Closed-form bounds for a C₂₄H₁₆ hydrocarbon with five hexagons in the Hubbard model

The molecule is C₂₄H₁₆, with the SMILES C=C1C=CC2=CC3=CC=CC4=CC=C(C5=CC=CC=C5)C(=C43)C2=C1. Its 24 carbons, numbered in that order, have one π orbital each, and the 28 bonds are 1–2–…–20, 21–22, 23–24, 2–24, 5–23, 7–22, 11–22, 14–21, 15–20 and 21–23. The Hamiltonian is H = −t Σ hᵢⱼ + U Σ nᵢ↑nᵢ↓, where hᵢⱼ = Σσ (c†ᵢσ cⱼσ + h.c.) hops along a bond. Here t = 1 and U = 8, so energies are in units of t.

We bracket E₀, the lowest energy of this finite lattice model with 24 π electrons, from the bond graph and its spectrum. Working figures are rounded, while bounds come from interval arithmetic.

Bounds are rounded outwards (lower ones down, upper ones up), and working figures to the nearest. Gaps and percentages come from the printed bounds.

The graph is bipartite, with the 12 atoms 1, 3, 5, 7, 9, 11, 13, 15, 17, 19, 21 and 24 on one sublattice and 12 on the other, so by Lieb's theorem the ground state has spin 0. Its adjacency matrix A has no zero eigenvalues, and the eigenvalues are ±x, where y = x² solves y¹² − 28y¹¹ + 337y¹⁰ − … + 36 = 0. So x = 2.5676, 2.1759, 2.1051, 1.7496, 1.6292, 1.2710, 1.2474, 1.0744, 1, 0.8357, 0.6843 and 0.1837. Dropping the repulsion gives E₀ ≥ −2Σx ≥ −33.048.

Langer and Mattis's bound splits H − 48 by spin, into two copies of Tσ + 2Σsᵢ(nᵢσ − ½), where Tσ is one spin's hopping and sᵢ = 2nᵢ,−σ − 1 = ±1 is conserved. With s the diagonal matrix of those signs, each is at least −½tr√(A² + 4 − 2(As + sA)). Changing sign on one sublattice reverses only the last term, so by concavity it can be dropped:
E₀ ≥ 48 − tr√(A² + 4) ≈ 48 − 2(3.2546 + 2.9554 + 2.9037 + 2.6573 + 2.5796 + 2.3697 + 2.3571 + 2.2703 + 2.2361 + 2.1676 + 2.1138 + 2.0084) = −11.7472, and the certified bound is E₀ ≥ −11.748.

Counting closed walks avoids the eigenvalues. From tr A² = 56, Jensen's inequality gives E₀ ≥ 48 − 24√(7/3 + 4) ≥ −12.399. The graph has 28 bonds, 41 two-bond paths, 60 three-bond paths, nine three-armed stars and five 6-cycles, so tr A⁴ = 2×28 + 4×41 = 220 and tr A⁶ = 2×28 + 12×41 + 6×60 + 12×9 + 12×5 = 1076. The Gauss rule with these moments of y = x² has nodes at the roots of 134y² − 844y + 741, 1.0545 and 5.2440, with weights 16.6741 and 7.3259. It can only overestimate √(y + 4), whose fourth derivative is negative, so E₀ ≥ −11.761, which recovers 98% of the 0.651 that Jensen lost.

For upper bounds, let the two spins fill the negative levels of −A with opposite staggered potentials ±Δ. At Δ = 3.7, with ω = √(x² + Δ²), each eigenvalue ±x contributes −x²/ω to the hopping energy and Δ/ω to the total staggered moment.

x | eigenvalues | ω | x²/ω | Δ/ω
2.5676 | 2 | 4.5036 | 1.4638 | 0.8216
2.1759 | 2 | 4.2924 | 1.1030 | 0.8620
2.1051 | 2 | 4.2569 | 1.0410 | 0.8692
1.7496 | 2 | 4.0928 | 0.7479 | 0.9040
1.6292 | 2 | 4.0428 | 0.6565 | 0.9152
1.2710 | 2 | 3.9122 | 0.4129 | 0.9458
1.2474 | 2 | 3.9046 | 0.3985 | 0.9476
1.0744 | 2 | 3.8528 | 0.2996 | 0.9603
1.0000 | 2 | 3.8328 | 0.2609 | 0.9654
0.8357 | 2 | 3.7932 | 0.1841 | 0.9754
0.6843 | 2 | 3.7627 | 0.1244 | 0.9833
0.1837 | 2 | 3.7046 | 0.0091 | 0.9988

The hopping energy is −13.4034, and the moment per atom is m = 0.92905. Each atom's double occupancy is (1 − mᵢ²)/4, and uneven moments only lower the total, so this spin-density wave's repulsion is at most 48(1 − m²) ≈ 6.5696, and E₀ ≤ −6.833. A self-consistent unrestricted determinant reaches −6.845, with |n↑ − n↓| = 0.97 (1), 0.94 (3, 4, 6, 8, 9, 10, 12, 13, 16, 17, 18, 19, 20, 24) and 0.91 (2, 5, 7, 11, 14, 15, 21, 22, 23) on the atoms in brackets.

A product of singlets puts the six-electron ground state on the hexagons {2, 3, 4, 5, 23, 24}, {7, 8, 9, 10, 11, 22} and {15, 16, 17, 18, 19, 20} (at most −2.0481 each) and the two-electron one on 12–13 and 14–21 (4 − √20 = −0.4721 each), and leaves one electron on each of atoms 1 and 6. The other eight bonds average to zero, so E₀ ≤ −7.088.

With the product of singlets, −11.748 ≤ E₀ ≤ −7.088, a gap of 66% of that state's binding energy from separate atoms. The ground state is also a trial state at any other U′, with energy E₀ + (U′ − 8)D, where D = Σ⟨nᵢ↑nᵢ↓⟩. Langer and Mattis's bound is −20.621 at U′ = 3 and −4.292 at U′ = 25.5, so (−4.292 + 7.088)/17.5 ≤ D ≤ (−7.088 + 20.621)/5. The mean double occupancy D/24 therefore lies between 0.006 and 0.113.